Lower bounds from spin-reflection positivity for a C₁₀H₁₀ hydrocarbon with one square in the Pariser–Parr–Pople model

The molecule is C₁₀H₁₀, with the SMILES C=CC(=C)C1=C(C=C)C=C1. Its 10 carbons, numbered in that order, have one π orbital each, and the 10 bonds are 1–2–3–4, 5–6–7–8, 9–10, 3–5, 5–10 and 6–9. The Hamiltonian is H = −t Σ hᵢⱼ + U Σ nᵢ↑nᵢ↓ + Σ Vᵢⱼ(nᵢ − 1)(nⱼ − 1), where hᵢⱼ = Σσ (c†ᵢσ cⱼσ + h.c.) hops along a bond. Here t = 2.4 eV and U = 11.26 eV. The geometry is idealized as flat, with bonds of 1.4 Å, regular rings, radial bonds from the rings and 120° angles in the chains; 1–2–3–5, 2–3–5–6 and 5–6–7–8 are trans. The last sum has each pair of atoms once. At r Å apart, Vᵢⱼ is Ohno's form U/√(1 + (Ur/14.4)²) rounded to 0.01 eV, which at the shortest distances gives 7.59 eV at 1.40 Å, 6.11 eV at 1.98 Å and 5.25 eV at 2.425 Å.

E(M) is the lowest energy of this finite lattice model with 10 π electrons and Sᶻ = M, that is, with total spin at least M. We certify these energies and the spin gap.

Bounds are rounded outwards (lower ones down, upper ones up), unless marked ≈. Differences and percentages come from the printed numbers, and errors marked < are rounded up.

Atoms 1, 3, 6, 8 and 10 form one sublattice, against five in the other, and we start from half the difference, M = 0. Exchange particles and holes for the down spins, with a sign on one sublattice. A state becomes a 252×252 matrix W, indexed by the occupations a of five up electrons and b of five down holes. H acts as L(W) = TW + WT + D∘W, where T is the spinless hopping, ∘ multiplies entries, and D(a, b) = ½Σᵢⱼ Vᵢⱼ(aᵢ − bᵢ)(aⱼ − bⱼ) with Vᵢᵢ = 11.26 eV. Moving one electron from atom 1 to 2 costs D = 11.26 − 7.59 = 3.67 eV. The matrix V has no eigenvalue below 1.67 eV, so the cross term −a·Vb is minus a Gram matrix.

Replacing a Hermitian W by |W| can't raise that term and changes no other, so some lowest state has W₀ ⪰ 0 (Lieb). If W ≻ 0 and L(W) ⪰ eW, then E(0) tr(W₀W) = tr(W₀L(W)) ≥ e tr(W₀W). This matrix form of Barta's bound needs only 252×252 factorizations for 63,504 amplitudes. The Hückel levels are ±5.652, ±3.968, ±2.676, ±1.659 and 0 (twice) eV. W = 1 has L(W) = 2T, so the lowest five give e ≈ 2×(−13.955) = −27.910 eV. The best determinant found gives −18.78002 eV and a converged Lanczos vector −20.01236 eV. Errors below are measured from the latter, as shares of the correlation energy between the two, 1.23234 eV.

The matrix exp(−βT) is a projected spin-density-wave state, and multiplying its entries by exp(−gD), a Jastrow factor, keeps it positive (β and g are in 1/eV). With tr W² = 1 and δ = 10⁻⁷ added to the diagonal, the largest e and the Rayleigh quotient bracket E(0) (a dash is below −100):

β | g = 0 | g = 0.02 | g = 0.05 | g = 0.07 | g = 0.1
0.3 | [−29.9, −18.3] | [−22.3, −18.1] | [−21.5, −17.6] | [−21.8, −17.2] | [−22.2, −16.4]
0.5 | [–, −19.03] | [−64, −19.29] | [−23.1, −19.40] | [−20.79, −19.31] | [−21.4, −18.9]
0.7 | [–, −18.7] | [–, −19.24] | [−36, −19.65] | [−23.1, −19.74] | [−21.5, −19.62]
1.5 | [–, −18.0] | [–, −18.7] | [−60, −19.46] | [−42, −19.73] | [−31, −19.84]
3 | [–, −17.8] | [–, −18.6] | [−82, −19.36] | [−68, −19.65] | [−59, −19.81]
10 | [–, −17.8] | [–, −18.5] | [–, −19.35] | [–, −19.65] | [−87, −19.80]

The best lower bound here, at β = 0.5 and g = 0.07, errs by 63%, and the best upper bound, at β = 1.5 and g = 0.1, by 14%. The latter state's own lower bound is worse than that of W = 1. Lanczos vectors grown from W = 1 needn't be positive, so δ is tuned for their lower bounds.

steps | least eigenvalue of W | δ | E(0) ≥ | error | E(0) ≤ | error
4 | −0.03 | 0.1 | −23.02 | 244% | −17.133 | 234%
8 | −0.008 | 0.1 | −21.37 | 110% | −19.765 | 20%
12 | −0.007 | 0.03 | −21.40 | 113% | −19.998 | 1.2%
16 | −5×10⁻⁴ | 0.003 | −20.87 | 70% | −20.0112 | 0.094%
24 | −2×10⁻⁵ | 0.001 | −20.14 | 10% | −20.01236 | <0.0009%
32 | −10⁻⁶ | 3×10⁻⁵ | −20.0152 | 0.23% | −20.01236 | <0.0009%

After 87 Lanczos steps, W's eigenvalues begin 0.661, 0.645, 0.154, 0.151 and 0.125. With δ = 10⁻⁷ it proves −20.01239 ≤ E(0) ≤ −20.01236 eV, in 0.5 s. Other sectors go the same way.

M | size of W | free electrons | E(M) ≥ | E(M) ≤ | E(M) − E(M − 1)
0 | 252 | −27.910 | −20.0124 | −20.0123 | –
1 | 210 | −27.910 | −19.7531 | −19.7530 | [0.2592, 0.2594]
2 | 120 | −24.592 | −17.3817 | −17.3816 | [2.3713, 2.3715]
3 | 45 | −19.240 | −13.5943 | −13.5942 | [3.7873, 3.7875]
4 | 10 | −11.304 | −7.9515 | −7.9514 | [5.6427, 5.6429]
5 | 1 | 0.000 | 0.0000 | 0.0000 | [7.9514, 7.9515]

So the ground state is a singlet, and the lowest state of higher spin is 0.2592 to 0.2594 eV above it, against 0.000 eV for free electrons.